# Aronszajn's intermediate Hamiltonians, which keep a few squares of a positive perturbation: one Cl–O σ bond and two lone pairs of methyl hypochlorite with its C–O bond stretched to 1.95 Å

Methyl hypochlorite (CH₃ClO, SMILES COCl), with its C–O bond stretched from 1.40 to 1.95 Å. Bond lengths in Å: O–Cl 1.71. We keep 6 electrons in 4 localized RHF/cc-pVDZ orbitals, and freeze the other 28. Filled in the mean field: 1 = s(Cl), 2 = σ(O–Cl), 3 = p(Cl). Empty: 4 = σ*(O–Cl). The exchange integrals (pq|pq) listed below are rounded up, to keep the repulsion positive.

H = Σ h_pq E_pq + ½ Σ (pq|rs) (E_pq E_rs − δ_qr E_ps), where E_pq = a†_p↑ a_q↑ + a†_p↓ a_q↓. It is defined by these rounded integrals, in units of 5 millihartree, with h_pq = h_qp and (pq|rs) = (qp|rs) = (rs|pq). Any others are zero.
h11 = −659, h22 = −593, h33 = −546, h44 = −463, h12 = −50, h14 = 21, h24 = 57
(11|11) = 121, (11|22) = 79, (11|33) = 106, (11|44) = 84, (22|22) = 129, (22|33) = 81, (22|44) = 115, (33|33) = 107, (33|44) = 81, (44|44) = 112
(12|12) = 7, (13|13) = 23, (14|14) = 12, (23|23) = 4, (24|24) = 35, (34|34) = 5
(11|12) = −2, (11|14) = 6, (11|24) = −23, (22|12) = 10, (22|14) = −14, (22|24) = 14, (33|12) = 3, (33|14) = −2, (33|24) = −19, (44|12) = 5, (44|14) = −9, (44|24) = 14
(12|14) = −8, (12|24) = −3, (13|23) = 3, (13|34) = −3, (14|24) = −3, (23|34) = −4

Proved bounds are rounded outwards, and the gaps between them come from the printed numbers. Means, estimates and other approximate numbers below are rounded one at a time, so a list of them can miss its exact total in the last digit, and one that shows as zero may just be small.

Let E be the lowest energy of 6 electrons in a singlet. The plan is to write H = B + V, where B's spectrum is known and V is positive, and then to keep just enough of V. We use the whole space to decide what to keep. But the proof needs V's action on only a few states, so it also works when there are infinitely many, provided that B has only finitely many levels, and no continuum, below E. Write n1 = E_11, T12 = E_12 + E_21 and so on.

## A trial state

H is small enough to diagonalize numerically, so we use the ground state and its energy to choose a short trial state, allowing up to nine configurations and 30 determinants in all. For an upper bound, mix these configurations, where |↑↓22⟩ means a†_1↑ a†_2↓ a†_3↑ a†_3↓ a†_4↑ a†_4↓ acting on the vacuum, and so on:
φ1 = |2220⟩
φ2 = |2022⟩
φ3 = |↑↓22⟩ − |↓↑22⟩
φ4 = |0222⟩
φ5 = |2202⟩
φ6 = |↑22↓⟩ − |↓22↑⟩
The determinant |2220⟩ has the energy −2·659 − 2·593 − 2·546 + 121 + 129 + 107 + 4·79 + 4·106 + 4·81 − 2·7 − 2·23 − 2·4 = −2243. By the Slater–Condon rules, the lower triangle of ⟨φi|H + 2243|φj⟩ is
φ1: 0
φ2: 35, 251
φ3: 6, −72, 580
φ4: 12, 7, −48, 407
φ5: 5, 4, −6, 23, 179
φ6: 2, 6, −88, −28, 6, 366
Take ψ = 100 φ1 − 14 φ2 − 3 φ3 − 3 φ4 − 2 φ5 − φ6. Then ⟨ψ|H + 2243|ψ⟩ = −58439 and ⟨ψ|ψ⟩ = 10229, so E ≤ −2243 − 58439/10229 ≤ −2248.71.

## Choosing the solvable part

Taking V to be the whole repulsion would leave a lowest energy of about −3639, which is far too low. So put only the repulsion of the density's fluctuation into V. That is ½ Σ (pq|rs) δE_pq δE_rs, with each δE measured from its mean in φ1, and an exact Cholesky factorization shows that it is a sum of squares. What it leaves of H is
−1778 − 128.5 n1 − 102.5 n2 − 27.5 n3 + 15 n4 − 32 T12 + 5.5 T14 − 7 T24
Squaring a_p ± a_q and its adjoint bounds each ±T_pq by n_p + n_q, by 4 − n_p − n_q, and so by 2. Use the first if φ1 has fewer than two electrons in p and q, the second if it has more, and otherwise 2. Putting those squares into V too leaves
B = −1931 − 96.5 n1 − 70.5 n2 − 27.5 n3 + 15 n4

From here on, measure energies from −2243, so that the upper bound from ψ is −5.71. With the occupations written in a row, the lowest of B's 10 singlet levels are
−77 for 2220, −34.5 for 2211, 8 for 2202, 8.5 for 2121, 34.5 for 1221
Each square that we keep will have rank one, so adding it to B can lift only one level past a given energy. So a tight bound needs a square for each level of B below E. If no level lies between E and the energy of ψ, that is two squares.

## Keeping one square

Since V = H − B is positive, the Cauchy–Schwarz inequality gives V ≥ V|ψ⟩⟨ψ|V/⟨ψ|V|ψ⟩. More generally, for several states u,
V ≥ Σ V|u_j⟩ (S⁻¹)_jk ⟨u_k|V, with S_jk = ⟨u_j|V|u_k⟩,
because the difference is (1 − R)† V (1 − R), for R = Σ |u_j⟩ (S⁻¹)_jk ⟨u_k|V. Call B plus the right-hand side H′. It acts on each u just as H does, so it is best to start with a good trial state.
For the normalized ψ, V has a mean of about 67.4, and Vψ has a length of about 72.5, with 95% of its weight on 2220 and 4.1% on 2022, leaving out any smaller parts.

The lowest levels of H′ are now about −34.50, −5.92 and 8.01. In its lowest state, the part of V that has been left out has a mean of about 100.50.

## The second square

Let w be the lowest state of H′, normalized, and V′ the part of V that is left out. Adding a state χ to the u raises the energy of w by ⟨χ|V′|w⟩²/⟨χ|V′|χ⟩, but the lowest level can't rise past the present second one. For each new square, we evaluate that formula for every configuration of up to six determinants that the u don't already span. The leading candidates are those in the top three, either by that formula or by their weight in w. Here are the leading candidates out of 10 configurations, with computed values.

|2220⟩: weight 0.000 in w, raises its energy by 0.00, new lowest level −34.50
|22↑↓⟩ − |22↓↑⟩: weight 1.000 in w, raises its energy by 100.50, new lowest level −5.92
|2202⟩: weight 0.000 in w, raises its energy by 0.00, new lowest level −34.50
|2↑↓2⟩ − |2↓↑2⟩: weight 0.000 in w, raises its energy by 9.89, new lowest level −30.80
|↑2↓2⟩ − |↓2↑2⟩: weight 0.000 in w, raises its energy by 0.04, new lowest level −34.49

Take χ1 = |22↑↓⟩ − |22↓↑⟩. For the normalized χ1, V has a mean of about 100.5, and Vχ1 has a length of about 106.8, with 89% of its weight on 2211 and 11% on 2112, leaving out any smaller parts.

The lowest levels of H′ are now about −5.92, 8.01 and 8.73. In its lowest state, the part of V that has been left out has a mean of about 1.87.
The lowest level is now within about 12% of the upper bound, which is our rule for stopping.

## Proving the bound

Completing squares in two different orders shows that the number of levels of H′ below L is the number of levels of B below L, less the number of negative eigenvalues of the Weinstein–Aronszajn matrix
W_jk = S_jk + ⟨u_j|V (B − L)⁻¹ V|u_k⟩.
Take L = −5.93, which has two levels of B below it. With the states as written, and not normalized, the lower triangle of W is about
ψ: −91.9
χ1: 0, −460
Gaussian elimination in exact arithmetic, on the unrounded matrix, gives pivots of about −92 and −460, of which two are negative. So H′ has no level below L, and E ≥ −2243 − 5.93 = −2248.93.

## Result

So −2248.93 ≤ E ≤ −2248.71 is proved for this Hamiltonian. The window is 0.22 wide (about 1.1 millihartree), against the 5.71 by which the upper bound lies below the mean-field determinant. Diagonalizing in floating point gives E ≈ −2248.74, which isn't part of the proof.

# The same method for one Cl–O σ bond and two lone pairs of methyl hypochlorite with its C–O bond stretched to 3.40 Å

Methyl hypochlorite (CH₃ClO, SMILES COCl), with its C–O bond stretched from 1.40 to 3.40 Å. Bond lengths in Å: O–Cl 1.71. We keep 6 electrons in 4 localized RHF/cc-pVDZ orbitals, and freeze the other 28. Filled in the mean field: 1 = s(Cl), 2 = σ(O–Cl), 3 = p(Cl). Empty: 4 = σ*(O–Cl). The exchange integrals (pq|pq) listed below are rounded up, to keep the repulsion positive.

H = Σ h_pq E_pq + ½ Σ (pq|rs) (E_pq E_rs − δ_qr E_ps), where E_pq = a†_p↑ a_q↑ + a†_p↓ a_q↓. It is defined by these rounded integrals, in millihartree, with h_pq = h_qp and (pq|rs) = (qp|rs) = (rs|pq). Any others are zero.
h11 = −3265, h22 = −2944, h33 = −2704, h44 = −2196, h12 = −253, h14 = 89, h24 = 310
(11|11) = 610, (11|22) = 406, (11|33) = 529, (11|44) = 397, (22|22) = 641, (22|33) = 416, (22|44) = 575, (33|33) = 533, (33|44) = 389, (44|44) = 576
(12|12) = 34, (13|13) = 112, (14|14) = 50, (23|23) = 22, (24|24) = 171, (34|34) = 19
(11|12) = −15, (11|14) = 34, (11|24) = −114, (22|12) = 51, (22|14) = −67, (22|24) = 50, (33|12) = 17, (33|14) = −9, (33|24) = −94, (44|12) = 23, (44|14) = −45, (44|24) = 91
(12|14) = −38, (12|24) = −13, (13|23) = 18, (13|34) = −17, (14|24) = −14, (23|34) = −19

Let E be the lowest energy of 6 electrons in a singlet.

## A trial state

H is small enough to diagonalize numerically, so we use the ground state and its energy to choose a short trial state, allowing up to nine configurations and 30 determinants in all. For an upper bound, mix these configurations, where |↑↓22⟩ means a†_1↑ a†_2↓ a†_3↑ a†_3↓ a†_4↑ a†_4↓ acting on the vacuum, and so on:
φ1 = |2220⟩
φ2 = |2022⟩
φ3 = |↑↓22⟩ − |↓↑22⟩
φ4 = |0222⟩
φ5 = |2202⟩
The determinant |2220⟩ has the energy −2·3265 − 2·2944 − 2·2704 + 610 + 641 + 533 + 4·406 + 4·529 + 4·416 − 2·34 − 2·112 − 2·22 = −10974. By the Slater–Condon rules, the lower triangle of ⟨φi|H + 10974|φj⟩ is
φ1: 0
φ2: 171, 1261
φ3: 28, −384, 3022
φ4: 50, 34, −252, 2132
φ5: 19, 22, −36, 112, 993
Take ψ = 100 φ1 − 14 φ2 − 3 φ3 − 2 φ4 − φ5. Then ⟨ψ|H + 10974|ψ⟩ = −268053 and ⟨ψ|ψ⟩ = 10219, so E ≤ −10974 − 268053/10219 ≤ −11000.2.

## Choosing the solvable part

Taking V to be the whole repulsion would leave a lowest energy of about −18050, which is far too low. So put only the repulsion of the density's fluctuation into V. That is ½ Σ (pq|rs) δE_pq δE_rs, with each δE measured from its mean in φ1, and an exact Cholesky factorization shows that it is a sum of squares. What it leaves of H is
−8972 − 578 n1 − 452 n2 − 91 n3 + 118 n4 − 167 T12 + 25.5 T14 − 48 T24
Squaring a_p ± a_q and its adjoint bounds each ±T_pq by n_p + n_q, by 4 − n_p − n_q, and so by 2. Use the first if φ1 has fewer than two electrons in p and q, the second if it has more, and otherwise 2. Putting those squares into V too leaves
B = −9787 − 411 n1 − 285 n2 − 91 n3 + 118 n4

From here on, measure energies from −10974, so that the upper bound from ψ is −26.2. With the occupations written in a row, the lowest of B's 10 singlet levels are
−387 for 2220, −178 for 2211, 16 for 2121, 31 for 2202, 142 for 1221
Each square that we keep will have rank one, so adding it to B can lift only one level past a given energy. So a tight bound needs a square for each level of B below E. If no level lies between E and the energy of ψ, that is two squares.

## Keeping one square

For the normalized ψ, V has a mean of about 343, and Vψ has a length of about 364, with 96% of its weight on 2220 and 3.0% on 2022, leaving out any smaller parts.

The lowest levels of H′ are now about −178.0, −28.4 and 17.1. In its lowest state, the part of V that has been left out has a mean of about 528.0.

## The second square

Here are the leading candidates out of 10 configurations, with computed values.

|2220⟩: weight 0.000 in w, raises its energy by 0.0, new lowest level −178.0
|22↑↓⟩ − |22↓↑⟩: weight 1.000 in w, raises its energy by 528.0, new lowest level −28.4
|2202⟩: weight 0.000 in w, raises its energy by 0.0, new lowest level −178.0
|2↑↓2⟩ − |2↓↑2⟩: weight 0.000 in w, raises its energy by 55.8, new lowest level −159.6
|↑2↓2⟩ − |↓2↑2⟩: weight 0.000 in w, raises its energy by 0.3, new lowest level −177.9

Take χ1 = |22↑↓⟩ − |22↓↑⟩. For the normalized χ1, V has a mean of about 528, and Vχ1 has a length of about 567, with 87% of its weight on 2211 and 13% on 2112, leaving out any smaller parts.

The lowest levels of H′ are now about −28.4, 17.1 and 31.5. In its lowest state, the part of V that has been left out has a mean of about 21.6.
The lowest level is now within about 12% of the upper bound, which is our rule for stopping.

## Proving the bound

Take L = −28.4, which has two levels of B below it. With the states as written, and not normalized, the lower triangle of W is about
ψ: −92.6
χ1: 0, −2338
Gaussian elimination in exact arithmetic, on the unrounded matrix, gives pivots of about −93 and −2338, of which two are negative. So H′ has no level below L, and E ≥ −10974 − 28.4 = −11002.4.

## Result

So −11002.4 ≤ E ≤ −11000.2 is proved for this Hamiltonian. The window is 2.2 millihartree wide, against the 26.2 by which the upper bound lies below the mean-field determinant. Diagonalizing in floating point gives E ≈ −11000.5, which isn't part of the proof.

# The same method for one Si–H σ bond and one Si–Si σ bond of trisilane with its Si2–H7 and Si2–H8 bonds stretched to 3.10 Å

Trisilane (H₈Si₃, SMILES [SiH3][SiH2][SiH3], with its heavy atoms numbered from the left), with its Si2–H7 and Si2–H8 bonds stretched from 1.47 to 3.10 Å. Bond lengths in Å: Si2–Si3 2.31. We keep 4 electrons in 4 localized RHF/6-31G orbitals, and freeze the other 46. Filled in the mean field: 1 = σ(Si2–H8), 2 = σ(Si2–Si3). Empty: 3 = σ*(Si2–Si3), 4 = σ*(Si2–H8). The exchange integrals (pq|pq) listed below are rounded up, to keep the repulsion positive.

H = Σ h_pq E_pq + ½ Σ (pq|rs) (E_pq E_rs − δ_qr E_ps), where E_pq = a†_p↑ a_q↑ + a†_p↓ a_q↓. It is defined by these rounded integrals, in units of 5 millihartree, with h_pq = h_qp and (pq|rs) = (qp|rs) = (rs|pq). Any others are zero.
h11 = −216, h22 = −295, h33 = −170, h44 = −204, h12 = −4, h13 = −4, h14 = −13, h23 = −17, h24 = −5, h34 = −8
(11|11) = 70, (11|22) = 43, (11|33) = 39, (11|44) = 68, (22|22) = 93, (22|33) = 75, (22|44) = 52, (33|33) = 68, (33|44) = 46, (44|44) = 71
(12|12) = 3, (13|13) = 3, (14|14) = 27, (23|23) = 15, (24|24) = 5, (34|34) = 3
(11|12) = 3, (11|13) = −3, (11|14) = −13, (11|23) = 6, (11|24) = 3, (11|34) = 3, (22|12) = −3, (22|13) = 5, (22|14) = 15, (22|23) = 5, (22|24) = −1, (22|34) = −1, (33|12) = −2, (33|13) = 4, (33|14) = 12, (33|24) = −1, (33|34) = −1, (44|12) = 3, (44|13) = −3, (44|14) = −7, (44|23) = 9, (44|24) = 2, (44|34) = 2
(12|23) = 3, (12|24) = 3, (12|34) = 2, (13|14) = 3, (13|23) = −1, (13|24) = 1, (13|34) = 1, (14|23) = 4, (14|34) = −3, (23|24) = 1, (24|34) = 3

Let E be the lowest energy of 4 electrons in a singlet.

## A trial state

H is small enough to diagonalize numerically, so we use the ground state and its energy to choose a short trial state, allowing up to nine configurations and 30 determinants in all. For an upper bound, mix these configurations, where |02↑↓⟩ means a†_2↑ a†_2↓ a†_3↑ a†_4↓ acting on the vacuum, and so on:
φ1 = |2200⟩
φ2 = |0202⟩
φ3 = |2020⟩
φ4 = |02↑↓⟩ − |02↓↑⟩
φ5 = |0022⟩
φ6 = |↑↓↑↓⟩ − |↑↓↓↑⟩ − |↓↑↑↓⟩ + |↓↑↓↑⟩
φ7 = |↑20↓⟩ − |↓20↑⟩
φ8 = |2002⟩
φ9 = |0220⟩
The determinant |2200⟩ has the energy −2·216 − 2·295 + 70 + 93 + 4·43 − 2·3 = −693. By the Slater–Condon rules, the lower triangle of ⟨φi|H + 693|φj⟩ is
φ1: 0
φ2: 27, 57
φ3: 15, 0, 209
φ4: 6, −18, 0, 210
φ5: 0, 15, 27, −2, 262
φ6: −10, 0, 0, −22, −10, 448
φ7: 2, 14, 0, −6, 0, −12, 106
φ8: 5, 3, 3, 0, 3, 6, −6, 212
φ9: 3, 3, 3, −24, 5, 6, 2, 0, 194
Take ψ = 100 φ1 − 41 φ2 − 7 φ3 − 6 φ4 + 3 φ5 + 2 φ6 + 3 φ7 − 2 φ8 − 2 φ9. Then ⟨ψ|H + 693|ψ⟩ = −151394 and ⟨ψ|ψ⟩ = 11853, so E ≤ −693 − 151394/11853 ≤ −705.77.

## Choosing the solvable part

Taking V to be the whole repulsion would leave a lowest energy of about −1045, which is far too low. So put only the repulsion of the density's fluctuation into V. That is ½ Σ (pq|rs) δE_pq δE_rs, with each δE measured from its mean in φ1, and an exact Cholesky factorization shows that it is a sum of squares. What it leaves of H is
−498 − 41.5 n1 − 81 n2 + 13.5 n3 − 17 n4 − 3.5 T12 − 0.5 T13 − T14 + T23 − 1.5 T24 − 6.5 T34
Squaring a_p ± a_q and its adjoint bounds each ±T_pq by n_p + n_q, by 4 − n_p − n_q, and so by 2. Use the first if φ1 has fewer than two electrons in p and q, the second if it has more, and otherwise 2. Putting those squares into V too leaves
B = −520 − 38 n1 − 77.5 n2 + 7 n3 − 23.5 n4

From here on, measure energies from −693, so that the upper bound from ψ is −12.77. With the occupations written in a row, the lowest of B's 20 singlet levels are
−58 for 2200, −43.5 for 1201, −29 for 0202, −13 for 1210, −4 for 2101, 1.5 for 0211, 10.5 for 1102
Each square that we keep will have rank one, so adding it to B can lift only one level past a given energy. So a tight bound needs a square for each level of B below E. If no level lies between E and the energy of ψ, that is four squares.

## Keeping one square

For the normalized ψ, V has a mean of about 39.7, and Vψ has a length of about 43.2, with 93% of its weight on 2200, 3.5% on 2020 and 1.9% on 0202, leaving out any smaller parts.

The lowest levels of H′ are now about −43.53, −30.55 and −13.51. In its lowest state, the part of V that has been left out has a mean of about 96.09.

## The second square

Here are the leading candidates out of 20 configurations, with computed values.

|2200⟩: weight 0.003 in w, raises its energy by 0.09, new lowest level −43.52
|↑20↓⟩ − |↓20↑⟩: weight 0.997 in w, raises its energy by 96.01, new lowest level −30.78
|↑02↓⟩ − |↓02↑⟩: weight 0.000 in w, raises its energy by 1.68, new lowest level −42.61
|0202⟩: weight 0.000 in w, raises its energy by 0.68, new lowest level −43.45

Take χ1 = |↑20↓⟩ − |↓20↑⟩. For the normalized χ1, V has a mean of about 96.5, and Vχ1 has a length of about 99.0, with 95% of its weight on 1201 and 2.3% on 1021, leaving out any smaller parts.

The lowest levels of H′ are now about −30.78, −13.55 and −12.57. In its lowest state, the part of V that has been left out has a mean of about 96.22.

## The third square

|2200⟩: weight 0.139 in w, raises its energy by 88.59, new lowest level −13.57
|2020⟩: weight 0.000 in w, raises its energy by 0.06, new lowest level −30.74
|0202⟩: weight 0.847 in w, raises its energy by 96.11, new lowest level −13.57
|0022⟩: weight 0.000 in w, raises its energy by 1.89, new lowest level −29.72

Take χ2 = |0202⟩. For the normalized χ2, V has a mean of about 86.0, and Vχ2 has a length of about 93.4, with 85% of its weight on 0202, 8.3% on 2200, 2.6% on 0022 and 1.9% on 0211, leaving out any smaller parts.

The lowest levels of H′ are now about −13.57, −12.59 and −3.99. In its lowest state, the part of V that has been left out has a mean of about 48.28.
The lowest level is now within about 12% of the upper bound, which is our rule for stopping.

## Proving the bound

Take L = −13.57, which has three levels of B below it. With the states as written, and not normalized, the lower triangle of W is about
ψ: −1440
χ1: 574, −345
χ2: 457, −53.9, −367
Gaussian elimination in exact arithmetic, on the unrounded matrix, gives pivots of about −1440, −116 and −81, of which three are negative. So H′ has no level below L, and E ≥ −693 − 13.57 = −706.57.

## Result

So −706.57 ≤ E ≤ −705.77 is proved for this Hamiltonian. The window is 0.80 wide (about 4.0 millihartree), against the 12.77 by which the upper bound lies below the mean-field determinant. Diagonalizing in floating point gives E ≈ −705.87, which isn't part of the proof.

# The same method for 6 electrons in 5 orbitals of the molecule NNC=O with its H5–N1–N2–C dihedral at 0°

The molecule CH₄N₂O (SMILES NNC=O, with its heavy atoms numbered from the left), turned about its N1–N2 bond so that the dihedral H5–N1–N2–C is 0° (from 97°). Bond lengths in Å: N1–N2 1.41; N2–H7 1.01. We keep 6 electrons in 5 delocalized RHF/6-31G orbitals, named by their main parts, and freeze the other 26. Filled in the mean field: 1 = σ(N1–N2) + σ(N2–H7), 2 = σ(N1–N2) − σ(N2–H7), 3 = p(N2). Empty: 4 = σ*(N1–N2) − σ*(N2–H7), 5 = σ*(N1–N2) + σ*(N2–H7). The exchange integrals (pq|pq) listed below are rounded up, to keep the repulsion positive.

H = Σ h_pq E_pq + ½ Σ (pq|rs) (E_pq E_rs − δ_qr E_ps), where E_pq = a†_p↑ a_q↑ + a†_p↓ a_q↓. It is defined by these rounded integrals, in millihartree, with h_pq = h_qp and (pq|rs) = (qp|rs) = (rs|pq). Any others are zero.
h11 = −3785, h22 = −3378, h33 = −3120, h44 = −2509, h55 = −2490, h12 = 43, h13 = 9, h14 = 528, h15 = −53, h23 = −1, h24 = 35, h25 = 474, h34 = 3, h35 = −6, h45 = −55
(11|11) = 680, (11|22) = 590, (11|33) = 540, (11|44) = 606, (11|55) = 564, (22|22) = 590, (22|33) = 509, (22|44) = 543, (22|55) = 572, (33|33) = 607, (33|44) = 477, (33|55) = 507, (44|44) = 591, (44|55) = 535, (55|55) = 593
(12|12) = 145, (13|13) = 63, (14|14) = 136, (15|15) = 53, (23|23) = 23, (24|24) = 80, (25|25) = 138, (34|34) = 30, (35|35) = 18, (45|45) = 122
(11|12) = 4, (11|13) = 2, (11|14) = −124, (11|15) = 18, (11|23) = −1, (11|24) = 10, (11|25) = −67, (11|35) = 2, (11|45) = 19, (22|12) = −21, (22|14) = −61, (22|15) = 11, (22|24) = −7, (22|25) = −72, (22|45) = 4, (33|12) = −17, (33|13) = −13, (33|14) = −130, (33|15) = 11, (33|23) = 1, (33|24) = −15, (33|25) = −132, (33|34) = 2, (33|35) = 1, (33|45) = 9, (44|12) = 27, (44|13) = 4, (44|14) = −71, (44|15) = 22, (44|23) = −1, (44|24) = 26, (44|25) = −26, (44|35) = 2, (44|45) = 40, (55|12) = −38, (55|13) = −1, (55|14) = −64, (55|15) = −2, (55|23) = −1, (55|24) = −25, (55|25) = −77, (55|35) = −1, (55|45) = −18
(12|13) = −1, (12|14) = 18, (12|15) = 18, (12|23) = −1, (12|24) = 59, (12|25) = 6, (12|34) = 1, (12|35) = 8, (12|45) = 116, (13|14) = 2, (13|23) = −8, (13|24) = 1, (13|25) = 6, (13|34) = −38, (13|35) = 3, (13|45) = −2, (14|15) = 2, (14|23) = 1, (14|24) = 23, (14|25) = 98, (14|34) = 3, (14|35) = −2, (14|45) = 11, (15|23) = 4, (15|24) = 55, (15|25) = −15, (15|34) = −1, (15|35) = −1, (15|45) = 38, (23|24) = 1, (23|25) = −1, (23|34) = 1, (23|35) = −16, (23|45) = 1, (24|25) = 9, (24|35) = 3, (24|45) = 71, (25|34) = 3, (25|35) = −2, (25|45) = −16, (34|35) = −1, (34|45) = 1, (35|45) = 6

Let E be the lowest energy of 6 electrons in a singlet.

## A trial state

H is small enough to diagonalize numerically, so we use the ground state and its energy to choose a short trial state, allowing up to nine configurations and 30 determinants in all. For an upper bound, mix these configurations, where |↑↓220⟩ means a†_1↑ a†_2↓ a†_3↑ a†_3↓ a†_4↑ a†_4↓ acting on the vacuum, and so on:
φ1 = |22200⟩
φ2 = |↑↑2↓↓⟩ + |↑↓2↑↓⟩ − 2|↑↓2↓↑⟩ − 2|↓↑2↑↓⟩ + |↓↑2↓↑⟩ + |↓↓2↑↑⟩
φ3 = |20202⟩
φ4 = |02220⟩
φ5 = |20220⟩
φ6 = |02202⟩
φ7 = |↑↓220⟩ − |↓↑220⟩
φ8 = |22020⟩
φ9 = |00222⟩
The determinant |22200⟩ has the energy −2·3785 − 2·3378 − 2·3120 + 680 + 590 + 607 + 4·590 + 4·540 + 4·509 − 2·145 − 2·63 − 2·23 = −12595. By the Slater–Condon rules, the lower triangle of ⟨φi|H + 12595|φj⟩ is
φ1: 0
φ2: −588, 27354
φ3: 138, 108, 1861
φ4: 136, 108, 0, 2219
φ5: 80, 696, 122, 145, 1679
φ6: 53, 696, 145, 122, 0, 2403
φ7: −46, 150, 0, 54, 104, 0, 4098
φ8: 30, 0, 0, 63, 23, 0, 16, 1346
φ9: 0, −588, 136, 138, 53, 80, −30, 0, 3884
Take ψ = 500 φ1 + 12 φ2 − 35 φ3 − 29 φ4 − 24 φ5 − 11 φ6 + 6 φ7 − 9 φ8 + 5 φ9. Then ⟨ψ|H + 12595|ψ⟩ = −9504391 and ⟨ψ|ψ⟩ = 254669, so E ≤ −12595 − 9504391/254669 ≤ −12632.3.

## Choosing the solvable part

Taking V to be the whole repulsion would leave a lowest energy of about −21366, which is far too low. So put only the repulsion of the density's fluctuation into V. That is ½ Σ (pq|rs) δE_pq δE_rs, with each δE measured from its mean in φ1, and an exact Cholesky factorization shows that it is a sum of squares. What it leaves of H is
−10310 − 703.5 n1 − 488 n2 − 178.5 n3 + 263.5 n4 + 334 n5 − 16.5 T12 − 8 T13 − 34 T14 + 9 T15 − 30 T25 + 1.5 T34 − 7 T45
Squaring a_p ± a_q and its adjoint bounds each ±T_pq by n_p + n_q, by 4 − n_p − n_q, and so by 2. Use the first if φ1 has fewer than two electrons in p and q, the second if it has more, and otherwise 2. Putting those squares into V too leaves
B = −10557 − 679 n1 − 471.5 n2 − 170.5 n3 + 256.5 n4 + 327 n5

From here on, measure energies from −12595, so that the upper bound from ψ is −37.3. With the occupations written in a row, the lowest of B's 50 singlet levels are
−604 for 22200, −177 for 22110, −106.5 for 22101, 124 for 21210, 194.5 for 21201, 250 for 22020
Each square that we keep will have rank one, so adding it to B can lift only one level past a given energy. So a tight bound needs a square for each level of B below E. If no level lies between E and the energy of ψ, that is three squares.

## Keeping one square

For the normalized ψ, V has a mean of about 536, and Vψ has a length of about 584, with 92% of its weight on 22200, 3.0% on 11211, 1.6% on 02220 and 1.5% on 20202, leaving out any smaller parts.

The lowest levels of H′ are now about −177.1, −106.5 and −40.0. In its lowest state, the part of V that has been left out has a mean of about 757.5.

## The second square

Here are the leading candidates out of 50 configurations, with computed values.

|22200⟩: weight 0.001 in w, raises its energy by 0.1, new lowest level −177.0
|22↑↓0⟩ − |22↓↑0⟩: weight 0.999 in w, raises its energy by 757.5, new lowest level −106.5
|2↑↓↑↓⟩ − |2↑↓↓↑⟩ − |2↓↑↑↓⟩ + |2↓↑↓↑⟩: weight 0.000 in w, raises its energy by 20.1, new lowest level −168.1
|20↑↓2⟩ − |20↓↑2⟩: weight 0.000 in w, raises its energy by 19.8, new lowest level −165.2
|↑↓2↑↓⟩ − |↑↓2↓↑⟩ − |↓↑2↑↓⟩ + |↓↑2↓↑⟩: weight 0.000 in w, raises its energy by 0.1, new lowest level −177.0

Take χ1 = |22↑↓0⟩ − |22↓↑0⟩. For the normalized χ1, V has a mean of about 758, and Vχ1 has a length of about 803, with 89% of its weight on 22110, 3.1% on 21111, 3.0% on 20112 and 2.2% on 11121, leaving out any smaller parts.

The lowest levels of H′ are now about −106.5, −40.1 and 124.0. In its lowest state, the part of V that has been left out has a mean of about 723.1.

## The third square

|22200⟩: weight 0.000 in w, raises its energy by 0.0, new lowest level −106.5
|22↑0↓⟩ − |22↓0↑⟩: weight 1.000 in w, raises its energy by 723.1, new lowest level −40.1
|2↑↓↑↓⟩ − |2↑↓↓↑⟩ − |2↓↑↑↓⟩ + |2↓↑↓↑⟩: weight 0.000 in w, raises its energy by 0.3, new lowest level −106.4
|↑↓↑↓2⟩ − |↑↓↓↑2⟩ − |↓↑↑↓2⟩ + |↓↑↓↑2⟩: weight 0.000 in w, raises its energy by 10.7, new lowest level −100.2
|02↑2↓⟩ − |02↓2↑⟩: weight 0.000 in w, raises its energy by 17.8, new lowest level −95.5

Take χ2 = |22↑0↓⟩ − |22↓0↑⟩. For the normalized χ2, V has a mean of about 724, and Vχ2 has a length of about 765, with 89% of its weight on 22101, 3.2% on 02121, 2.5% on 11112 and 1.8% on 12111, leaving out any smaller parts.

The lowest levels of H′ are now about −40.1, 124.0 and 194.5. In its lowest state, the part of V that has been left out has a mean of about 3.1.
The lowest level is now within about 12% of the upper bound, which is our rule for stopping.

## Proving the bound

Take L = −40.1, which has three levels of B below it. With the states as written, and not normalized, the lower triangle of W is about
ψ: −29567
χ1: −13184, −6741
χ2: −37.9, 368, −14215
Gaussian elimination in exact arithmetic, on the unrounded matrix, gives pivots of about −29567, −862 and −14043, of which three are negative. So H′ has no level below L, and E ≥ −12595 − 40.1 = −12635.1.

## Result

So −12635.1 ≤ E ≤ −12632.3 is proved for this Hamiltonian. The window is 2.8 millihartree wide, against the 37.3 by which the upper bound lies below the mean-field determinant. Diagonalizing in floating point gives E ≈ −12633.7, which isn't part of the proof.